Exactly solvable pieces for the spin-5/2 Heisenberg model on the kagome lattice with bonds across the hexagons, J = (1, 1/4)

Spins 5/2 sit on the infinite kagome lattice with bonds across the hexagons. Its 2D cell has three sites (A1 to A3), and A2(0,1) is A2 shifted by (0,1) cells. Each cell's nine bonds form two symmetry classes:
class 1, J₁ = 1: A1–A2, A1–A2(0,1), A1–A3, A1–A3(−1,1), A2–A3, A2–A3(−1,0) (making a connected net)
class 2, J₂ = 1/4: A1–A1(1,0), A2–A2(1,−1), A3–A3(0,1) (diameters of the hexagons, making chains)
H = Σ J Sᵢ·Sⱼ counts each bond once, with ħ = 1. Bound the ground-state energy per site, e.

Decimal bounds are rounded outwards (lower ones down, upper ones up). Gaps and percentages come from the printed numbers.

Let cₖ be the mean of ⟨S·S⟩ over class k. The classes have 2 and 1 bonds per site, so e = 2c₁ + (1/4)c₂. An operator inequality on a small piece, averaged over its symmetry copies, constrains c₁ and c₂ in any state. Minimizing e under such constraints gives a lower bound. A piece's sites are numbered as listed, and a sum of spins shares its letter with its quantum number.

Single bonds allow −35/4 ≤ c₁, c₂ ≤ 25/4, so e ≥ −315/16, with the optimum c = (−35/4, −35/4).

Stars.
(a) On the four-arm star {A1, A2, A3, A2(0,1), A3(−1,1)}, K = S₂+S₃+S₄+S₅ and T = S₁+K give S₁·K = (1/2)T(T+1) − (1/2)K(K+1) − 35/8, with minimum −55/2 at (K, T) = (10, 15/2) (next −25 at (9, 13/2), then −45/2 at (8, 11/2)). Its four bonds of class 1 give 4c₁ ≥ −55/2, which the last optimum's −35 violates.
(b) On the six-arm star {A1, A2, A3, A1(1,0), A1(−1,0), A2(0,1), A3(−1,1)}, K = S₂+…+S₇ and T = S₁+K give S₁·K = (1/2)T(T+1) − (1/2)K(K+1) − 35/8, with minimum −40 at (K, T) = (15, 25/2) (next −75/2 at (14, 23/2), then −35 at (13, 21/2)). Its bonds 1–2, 1–3, 1–6, 1–7 (class 1) and 1–4, 1–5 (class 2) give 4c₁ + 2c₂ ≥ −40, which the last optimum's −105/2 violates.
By (a) and (b), e = (3/8)(4c₁) + (1/8)(4c₁ + 2c₂) ≥ −165/16 − 5 = −245/16, now at c = (−55/8, −25/4).

Simplices.
(c) On the triangle {A1, A2, A3}, T = S₁+S₂+S₃ gives S₁·S₂ + S₁·S₃ + S₂·S₃ = (1/2)T(T+1) − 105/8, with minimum −51/4 at T = 1/2 (next −45/4 at 3/2, then −35/4 at 5/2). Its three bonds of class 1 give 3c₁ ≥ −51/4, which the last optimum's −165/8 violates.
The new optimum also rests on a piece of an earlier kind.
(d) On the two-arm star {A1, A1(1,0), A1(−1,0)}, K = S₂+S₃ and T = S₁+K give S₁·K = (1/2)T(T+1) − (1/2)K(K+1) − 35/8, with minimum −15 at (K, T) = (5, 5/2) (next −25/2 at (4, 3/2), then −23/2 at (5, 7/2)). Its two bonds of class 2 give 2c₂ ≥ −15, which the last optimum's −25/2 satisfies.
By (d) and (c), e = (1/8)(2c₂) + (2/3)(3c₁) ≥ −15/8 − 17/2 = −83/8, now at c = (−17/4, −15/2).

Complete multipartite pieces gain nothing, as c = (−17/4, −15/2) still satisfies all 3 inequalities kept for these pieces, which aren't listed here.

Pieces with weighted inner bonds.
(e) On the bow tie {A1, A2, A3, A2(0,1), A3(−1,1)}, K = S₂+S₃, L = S₄+S₅, M = K+L and T = S₁+M give 6S₁·M + 5S₄·S₅ + 5S₂·S₃ = 3T(T+1) − 3M(M+1) + (5/2)L(L+1) + (5/2)K(K+1) − 455/4, with minimum −265/2 at (K, L, M, T) = (2, 2, 4, 3/2), (2, 3, 5, 5/2) and (3, 3, 6, 7/2) (next −255/2), up to swapping like groups of sites. Its six bonds of class 1, counted with their weights, give 34c₁ ≥ −265/2, which the last optimum's −289/2 violates.
(f) On the 7-site piece {A1, A1(1,0), A1(−1,0), A2, A3, A2(0,1), A3(−1,1)}, K = S₄+S₅, L = S₆+S₇, M = S₂+S₃+K+L and T = S₁+M give 6S₁·M + 5S₆·S₇ + 5S₄·S₅ = 3T(T+1) − 3M(M+1) + (5/2)L(L+1) + (5/2)K(K+1) − 455/4, with minimum −415/2 at (K, L, M, T) = (2, 2, 9, 13/2), (2, 3, 10, 15/2) and (3, 3, 11, 17/2) (next −405/2), up to swapping like groups of sites. Its bonds 1–4, 1–5, 1–6, 1–7, 4–5, 6–7 (class 1) and 1–2, 1–3 (class 2), counted with their weights, give 34c₁ + 12c₂ ≥ −415/2, which the last optimum's −469/2 violates.
By (e) and (f), e = (31/816)(34c₁) + (1/48)(34c₁ + 12c₂) ≥ −8215/1632 − 415/96 = −2545/272, now at c = (−265/68, −25/4).

Trial states give upper bounds.
Point the spins in a plane, with A1 at 0°, A2 at 120°, A3 at 240°, and turn them by 240° and 120° per cell along the two axes. Then c₁ = (25/4)cos 120° and c₂ = (25/4)cos 120°, so e ≤ −225/32 = −7.03125.
Put A3 down and A1 and A2 up, reversing with each step along the second axis. Then 4 of 6 and 2 of 3 bonds are antiparallel, so c = (−25/12, −25/12) and e ≤ −75/16 = −4.6875.
On each antiparallel bond of class 1, with i up and j down, now apply exp(−2iθ SˣᵢSʸⱼ), and write s = sin θ, u = cos θ. These gates commute, and a partner of spin S shortens a site's mean spin by u^(2S). Summing 2S over a site's partners gives m = 10 (A1) and 15 (A2, A3). With g = uᵐ⁻¹, a gated bond's ⟨S·S⟩ is multiplied by gᵢgⱼ + s(gᵢ + gⱼ), and any other's by u^(2S) for each partner that its ends don't share:
  c₁ = (25/12)u¹⁵ − (25/12)u²³ − (25/12)u²⁸ − (25/12)su⁹ − (25/4)su¹⁴
  c₂ = (25/12)u²⁰ − (25/6)u³⁰
At s = 0.09, c ≈ (−2.50852, −1.76753) and e ≤ −5.4589.

Each row keeps the pieces above it, except in the last column. Gaps run from the exact fractions above to the −225/32 of the coplanar state, relative to its magnitude.
pieces added | inequalities kept for these pieces (the strongest for each left side) | e ≥ | gap | e ≥ from these and single bonds
single bonds | 4 | −19.6875 | 180% | −19.6875
stars | 6 | −15.3125 | 118% | −15.3125
simplices | 1 | −10.3750 | 48% | −10.6875
complete multipartite pieces | 3 | −10.3750 | 48% | −18.4375
pieces with weighted inner bonds | 31 | −9.3567 | 33% | −9.3567
The last column also rests on:
  3c₁ + c₂ ≥ −30, from equal weights on the square {A1, A2(1,0), A3, A1(1,0)} (opposite corners first)
  for simplices, e = (1/4)c₂ + (2/3)(3c₁) ≥ −35/16 − 17/2 = −171/16
  for complete multipartite pieces, e = (5/4)c₁ + (1/4)(3c₁ + c₂) ≥ −175/16 − 15/2 = −295/16
Of the inequalities kept in all rows together, 34 aren't printed above, as no bound in the table needs them.

So −9.3567 ≤ e ≤ −7.0312. The coplanar state, with c = (−25/8, −25/8), leaves slack 105/4 in (e) and 255/4 in (f). Multiplied by 31/816 and 1/48, that is 43% and 57% of the gap of 1265/544. With e ≤ −225/32, single bonds and the lettered inequalities force −3.898 ≤ c₁ ≤ −2.578; −7.500 ≤ c₂ ≤ 3.052.

Varying J₂ alone needs no new inequality. The bound is then a broken line:
J₂ | optimal c | e ≥
0 to 12/17 | (−265/68, −25/4) | −265/34 − (25/4)J₂
12/17 to 2 | (−235/68, −15/2) | −235/34 − (15/2)J₂